Stability against breakup of a biexciton with hole masses 10 and 3 and electron masses 1.5 and 1

Four point charges move in continuous three-dimensional space, with H = Σ pᵢ²/2mᵢ + Σᵢ<ⱼ qᵢqⱼ/rᵢⱼ and ħ = 1. Particles 1 to 4 have charges +1, +1, −1, −1 and masses 10, 3, 1.5, 1. E is the bottom of the spectrum, at zero total momentum. Labels such as 13 name groups of particles. Is there a bound state, and by how much?

All bounds are rounded outwards (lower ones down, upper ones up), with T and the required −V rounded up. Percentages come from the printed numbers and, except the first trial function's, are rounded down.

By the HVZ theorem the continuum starts at the lowest breakup into two fragments. A trial energy proves binding only against lower bounds on those. A fragment with no attraction counts as 0, and a pair with attraction −g/r and ν = 1/mᵢ + 1/mⱼ has −g²/(2ν). Triples are bounded below by a verified local energy (Barta) or by their pairs. Upper bounds come from Gaussians or from their own breakups. Rounded outwards:
13: g = 1, ν = 23/30, energy [−0.65218, −0.65217]
14: g = 1, ν = 1.1, energy [−0.45455, −0.45454]
23: g = 1, ν = 1, energy −0.5
24: g = 1, ν = 4/3, energy −0.375
123: [−0.65495, −0.65269], at least 0.078% below its pair 13
124: [−0.46355, −0.46070], at least 1.3% below its pair 14
134: [−0.65325, −0.65217], not shown to be below its pair 13
234: [−0.50085, −0.50000], not shown to be below its pair 23

The breakups are:
fragments | their charges | energy
13 + 24 | 0, 0 | [−1.02718, −1.02717]
14 + 23 | 0, 0 | [−0.95455, −0.95454]
123 + 4 | +1, −1 | [−0.65495, −0.65269]
134 + 2 | −1, +1 | [−0.65325, −0.65217]
234 + 1 | −1, +1 | [−0.50085, −0.50000]
124 + 3 | +1, −1 | [−0.46355, −0.46070]
12 + 34 | +2, −2 | 0
The lowest is 13 + 24.

A first trial function is exp(−Σ aᵢⱼrᵢⱼ²), with a₁₃ = 0.48, a₁₄ = 0.0016, a₂₃ = 0.0019, a₂₄ = 0.16 and the rest zero. Its kinetic energy is (3/2)Σaν ≈ (3/2)(0.48 × 23/30 + 0.0016 × 1.1 + 0.0019 × 1 + 0.16 × 4/3) ≈ 0.877. Each ⟨1/r⟩ is √(8/(πΩ)), where Ω is the pair's resistance in a network of conductances aᵢⱼ: Ω₁₂ = 287.6, Ω₁₃ = 2.080, Ω₁₄ = 288.2, Ω₂₃ = 287.4, Ω₂₄ = 6.216, Ω₃₄ = 288.0. The potential energy is 0.09410 − 1.106 − 0.09400 − 0.09413 − 0.6401 + 0.09403 ≈ −1.746. The total, about −0.869, is 15% short of −1.02718.

Sums of such Gaussians, with every aᵢⱼ locally optimized as a random search adds terms, under a growing cap on their widths, give in ball arithmetic the upper bounds U. Margins are relative, and rounded down.
Gaussians | U | margin below −1.02718 | seconds
1 | −0.868 | −15.5% | 0.08
3 | −0.992 | −3.43% | 0.2
8 | −1.022 | −0.505% | 0.6
20 | −1.03917 | 1.16% | 1.4
60 | −1.04866 | 2.09% | 2.9
200 | −1.04973 | 2.19% | 11
With one Gaussian, this search didn't improve on the function above.

U first passes −1.02718 with 20 Gaussians. The system is bound, by at least 0.0225. A separate splitting of H into triples gives E ≥ −1.2105, so the binding energy is at most 0.184.

In the last trial state (⟨1/r⟩ is rounded so as to raise the energy, and ⟨r⟩ is uncertified):
pairs | qᵢqⱼ | ⟨1/r⟩ | ⟨r⟩ | ⟨r⟩ of the pair alone
12 | +1 | 0.46863 | 2.75 | –
13 | −1 | 1.1147 | 1.43 | 1.15
14 | −1 | 0.58564 | 2.72 | 1.65
23 | −1 | 0.61832 | 2.60 | 1.50
24 | −1 | 0.68169 | 2.18 | 2.00
34 | +1 | 0.43230 | 3.11 | –
Its potential energy is thus V ≤ −2.0994, and its kinetic energy is found to be T ≤ 0.82365/m₁ + 0.40095/m₂ + 0.75823/m₃ + 0.32824/m₄. For other masses the same state, best dilated, gives E ≤ −V²/(4T). That proves binding if it's below each breakup whose fragments don't have opposite charges, since a 1/r tail binds any that do. For example:
change | T | E ≤ | those breakups ≥ | verdict
m₁ × 0.8 | 1.0704 | −1.0294 | −1.0066 (13 + 24) | bound
m₁ × 1.25 | 1.0333 | −1.0663 | −1.0447 (13 + 24) | bound
m₂ × 0.8 | 1.0832 | −1.0172 | −1.0052 (13 + 24) | bound
m₂ × 1.25 | 1.0231 | −1.0769 | −1.0470 (13 + 24) | bound
m₃ × 0.8 | 1.1762 | −0.9368 | −0.9108 (13 + 24) | bound
m₃ × 1.25 | 0.94865 | −1.1615 | −1.1645 (13 + 24) | undecided
m₄ × 0.8 | 1.1319 | −0.9734 | −0.9680 (13 + 24) | bound
m₄ × 1.25 | 0.98410 | −1.1196 | −1.0934 (13 + 24) | bound
At the original masses it's enough that −V ≥ 2.0769 > √(4 × 1.0498 × 1.02718). The repulsions add up to at most 0.9010 and can only raise thresholds, so they could all be 2.4% stronger.

Suppose that only one level of the trial state's symmetry lay below ρ = −1.02718, which isn't proved. With the state's variance of 0.0475 and ρ − U ≥ 0.0225, Temple's inequality would give E ≥ −1.049735 − 0.0475/0.0225 ≥ −3.17, no better than −1.2105. A further calculation, which weights the residual by the inverse kinetic energy (Lehmann and Goerisch), would give −1.05594. Without the hypothesis, this shows only that some level lies between that value and ρ.